A one-dimensional cluster A₂BC with contact forces

The real line holds two bosons A of mass 1, one particle B of mass 5 and one particle C of mass 1. H = Σpᵢ²/2mᵢ + Σgᵢⱼδ(xᵢ − xⱼ) over six pairs (ħ = 1), where g(AA) = −4, g(AB) = −1, g(AC) = −2 and g(BC) = −2. Is A₂BC stable, and where is the bottom E of its spectrum?

Decimal bounds, including those on the margin of stability, are rounded outwards (lower ones down, upper ones up). Percentages come from the printed bounds.

A pair of reduced mass μ has the cusp exp(−κ|x|), with κ = −μg: κ(AA) = 4 × 1/2 = 2, κ(AB) = 1 × 5/6 = 5/6, κ(AC) = 2 × 1/2 = 1 and κ(BC) = 2 × 5/6 = 5/3. So A₂ is bound at −½ × 2 × 4 = −4, AB is bound at −½ × 5/6 × 1 = −5/12, AC is bound at −½ × 1 × 2 = −1 and BC is bound at −½ × 5/3 × 2 = −5/3.

Hall–Post: the internal kinetic energy is the sum of the pairs' relative ones with weights (mᵢ + mⱼ)/8, and each weight divides that pair's energy. That gives E ≥ −4/(1/4) − 2 × (5/12)/(3/4) − 2 × 1/(1/4) − (5/3)/(3/4) = −82/3 ≥ −27.3334.

Barta: E is at least the least Hψ/ψ of any positive ψ. The product ψ of the six cusps cancels every δ, and decays in each gap at the rate a = Σκ of the pairs spanning it. With vᵢ = −∂ᵢ ln ψ/mᵢ, the six orderings up to reflection have
ordering | a | v | Hψ/ψ = −Σ½mv² | probability, rounded to sum to 1
AABC | 23/6, 11/3, 11/3 | −23/6, 1/6, 0, 11/3 | −529/72 − 1/72 − 121/18 = −169/12 | 0.2039
AACB | 23/6, 11/3, 10/3 | −23/6, 1/6, 1/3, 2/3 | −529/72 − 1/72 − 1/18 − 10/9 = −307/36 | 0.2243
ABAC | 23/6, 11/2, 11/3 | −23/6, −1/3, 11/6, 11/3 | −529/72 − 5/18 − 121/72 − 121/18 = −577/36 | 0.1360
ABCA | 23/6, 11/2, 23/6 | −23/6, −1/3, 5/3, 23/6 | −529/72 − 5/18 − 25/18 − 529/72 = −589/36 | 0.1300
ACAB | 23/6, 11/2, 10/3 | −23/6, −5/3, 13/6, 2/3 | −529/72 − 25/18 − 169/72 − 10/9 = −439/36 | 0.1495
BAAC | 10/3, 11/2, 11/3 | −2/3, −13/6, 11/6, 11/3 | −10/9 − 169/72 − 121/72 − 121/18 = −427/36 | 0.1563
The least value, in ABCA, proves E ≥ −589/36 ≥ −16.3612. The probabilities go as 1/Πa, and averaging with their unrounded values gives E ≤ −32405/2538 ≤ −12.7679.

The v need not be a gradient. Squaring ∂ᵢ + mᵢvᵢ proves E ≥ −max Σ½mv² whenever the separation speeds of two neighbours, before and after their exchange, add up to at least −2g: 8 for AA, 2 for AB, 4 for AC and 4 for BC. The optimum rounds to this, with v reversed and negated in mirror images.
ordering | v | Σ½mv²
AABC | −3.97, 0.03, 0.14, 3.23 | 13.14635
AACB | −4.56, −0.56, 0.1, 1.01 | 13.10885
ABAC | −3.29, −0.35, 1.54, 3.53 | 13.13455
ABCA | −3.15, −0.41, 1.59, 3.6 | 13.12555
ACAB | −4.13, −1.74, 1.6, 0.86 | 13.17125
BAAC | −0.85, −1.79, 2.21, 3.82 | 13.14655
In AABC, for instance, AA has 2 × 4 = 8, AB has 0.11 + 1.89 = 2 with ABAC and BC has 3.09 + 0.91 = 4 with AACB. Hence E ≥ −13.17125.

For an upper bound, let the rate in a gap depend freely on the two groups that it separates: a = 3.8 for A–ABC, 4 for B–A₂C, 3.5 for C–A₂B, 4.1 for A₂–BC and 5.6 for AB–AC.
ordering | probability | v | Σ½mv² | contacts Σga
AABC | 0.2166 | −3.8, −0.3, 0.12, 3.5 | 13.43 | −15.2 − 4.1 − 7 = −26.3
AACB | 0.1895 | −3.8, −0.3, 0.1, 0.8 | 8.870 | −15.2 − 8.2 − 8 = −31.4
ABAC | 0.1586 | −3.8, −0.36, 2.1, 3.5 | 15.87 | −3.8 − 5.6 − 7 = −16.4
ABCA | 0.1460 | −3.8, −0.36, 1.8, 3.8 | 16.38 | −3.8 − 11.2 − 7.6 = −22.6
ACAB | 0.1387 | −3.8, −1.8, 1.6, 0.8 | 11.72 | −7.6 − 11.2 − 4 = −22.8
BAAC | 0.1506 | −0.8, −1.6, 2.1, 3.5 | 11.21 | −4 − 22.4 − 7 = −33.4
The unrounded entries give E ≤ −12.9279, and sums of 3, 8 and 24 such functions, with identical particles told apart and then symmetrized, give −12.9682, −13.0150 and −13.0334 (1.4 s).

Against E ≤ −13.0334, relative gaps are 110% for Hall–Post, 26% for Barta and 0.80% for the unrounded v, whose bound is −13.1383 (50 ms). Uncertified, the optimum's multipliers (and the trial state) give probability 0.230 (0.220) to AABC, 0.147 (0.170) to AACB and 0.179 (0.168) to ABAC, the trial state's three likeliest orderings, while ⟨δ⟩ is 2.43 (2.41) for AA, 2.05 (2.06) for AB, 1.92 (1.90) for AC and 2.40 (2.36) for BC.

The same bound on the fragments gives thresholds of at least −7.5327 for B + A₂C, at least −5.8066 for C + A₂B, −17/3 for A₂ + BC, at least −4.0598 for A + ABC and −17/12 for AB + AC. So A₂BC is stable, by at least 5.5007, or about 42% of |E|.